Quantum bond vibrations in an acyclic C₁₄H₁₆ skeleton

In a Su–Schrieffer–Heeger model without Coulomb terms, 14 π electrons in all, each of spin ½, move on 14 carbon atoms, bonded along 1–2–3–4–5–6–7–8–9–10, 4–13–14, 8–11–12. The one-electron matrix h has −t on each of the 13 bonds, and each t is the coordinate of its own untruncated oscillator, with the potential (t − 1)²/κ and the quantum ω. In units of an unstrained bond's hopping, κ = 0.4 and ω = 0.05. Enclose the ground energy E, counted from the free oscillators' zero-point energy.

Bounds are rounded outwards (lower ones down, upper ones up), and both terms of a bond's energy are rounded so as to lower it. The tables' gaps come from the printed numbers.

At t = 1, det(x + h) = (x − 1)(x + 1)(x¹² − 12x¹⁰ + 52x⁸ − 99x⁶ + 81x⁴ − 22x² + 1). The occupied Hückel levels are −2.111, −1.950, −1.370, −1.188, −1.000, −0.628, −0.237, which before rounding give −16.971. A Lewis structure that doubles 1–2, 3–4, 5–6, 7–8, 9–10, 11–12, 13–14, at t = 1.4, gives E ≤ −7·2.4 = −16.8.

At any geometry the electrons' energy is at least −tr|X|, with X = h − μ, and tr|X| ≤ tr(A + XA⁻¹X)/2 for every matrix A > 0. That is quadratic in the t's, so H lies above a set of softened harmonic oscillators. For μ = 0 and a diagonal A, each atom adds −A/2. A bond gains −ct², with c the mean of 1/A on its two atoms, and its ground energy is −c/(1 − κc) + (ω/2)(√(1 − κc) − 1).
A = 1.8, as in McClelland's bound, gives E ≥ −14·0.9 − 13(0.7143 + 0.003) = −21.9249. Better, take A = 1.4 on the four atoms with one bond, 1.8 on the eight atoms with two bonds and 2.2 on the two atoms with three bonds:
four bonds of type 1–2: c = 40/63, 1 − κc = 47/63, energy −0.8511 − 0.0035
three bonds of type 2–2: c = 5/9, 1 − κc = 7/9, energy −0.7143 − 0.003
six bonds of type 2–3: c = 50/99, 1 − κc = 79/99, energy −0.633 − 0.0027
So E ≥ −(4·1.4 + 8·1.8 + 2·2.2)/2 − 4·0.8546 − 3·0.7173 − 6·0.6357 = −21.5845.

From above, relaxing the bonds to t = 1 + κp, with p the bond order, moves the levels to −2.61, −2.40, −1.74, −1.54, −1.36, −0.87, −0.38, at an elastic cost of 2.433. From the unrounded levels, that determinant gives E ≤ −19.373, and mixing in states with one phonon and one electron–hole pair gives E ≤ −19.385 (30 ms). The unrounded levels' HOMO–LUMO gap goes from 0.475 to 0.752. The tables give upper minus lower bound relative to the upper bound's gain over Hückel, here 2.414. The choice A = |X|, with μ at the Fermi level, makes the inequality exact at one geometry. At the relaxed one its diagonal is 1.18, 1.74, 1.50, 1.92, 1.55, 1.64, 1.56, 1.87, 1.70, 1.24, 1.70, 1.24, 1.70, 1.26. The first two rows are worked above, and each later bound is a separate certificate with a full matrix A.
A | E ≥ | gap
a number | −21.9249 | 105%
by number of bonds | −21.5845 | 91%
|X| with every t ≈ 1.26 | −19.598 | 8.8%
|X| at the relaxed geometry | −19.440 | 2.3%
optimized (10 ms) | −19.440 | 2.3%

At the relaxed geometry the comparison potential touches the true one and is convex, so for classical nuclei that geometry is the global minimum (to 10⁻⁶ in energy). The optimized A leaves frequencies of 0.68, 0.69, 0.72, 0.74, 0.75, 0.78, 0.79, 0.84, 0.87, 0.87, 0.88, 0.89, 0.90 times ω. Against the determinant it loses 0.067, 0.89% of that in the potential's minimum and 99.11% in zero-point energy, while the phonon admixture gains 0.012. Uncertified:
bonds | Hückel p | relaxed t | mean t in the lower bound
1–2 | 0.84 | 1.35 | 1.35
2–3 | 0.52 | 1.19 | 1.19
3–4, 7–8 | 0.67 | 1.29 | 1.29
4–5 | 0.50 | 1.18 | 1.19
4–13 | 0.42 | 1.15 | 1.15
5–6 | 0.73 | 1.31 | 1.30
6–7 | 0.57 | 1.21 | 1.21
8–9, 8–11 | 0.45 | 1.16 | 1.16
9–10, 11–12 | 0.88 | 1.36 | 1.36
13–14 | 0.90 | 1.37 | 1.37

one change | range of relaxed t | E ≥, relaxed A | E ≥, optimized A | E ≤ | gap
ω = 0.03 | as above | −19.414 | −19.413 | −19.380 | 1.4%
ω = 0.3 | as above | −19.773 | −19.754 | −19.440 | 13%
ω = 0.5 | as above | −20.039 | −19.991 | −19.476 | 21%
ω = 1 | as above | −20.705 | −20.544 | −19.547 | 39%
κ = 0.1 | 1.04 to 1.09 | −17.586 | −17.586 | −17.569 | 2.8%
κ = 0.2 | 1.08 to 1.18 | −18.202 | −18.201 | −18.171 | 2.5%
κ = 0.3 | 1.12 to 1.27 | −18.820 | −18.819 | −18.776 | 2.4%
κ = 1.2 | 1.37 to 2.14 | −24.500 | −24.499 | −24.385 | 1.5%
κ = 1.5 | 1.43 to 2.44 | −26.443 | −26.443 | −26.316 | 1.4%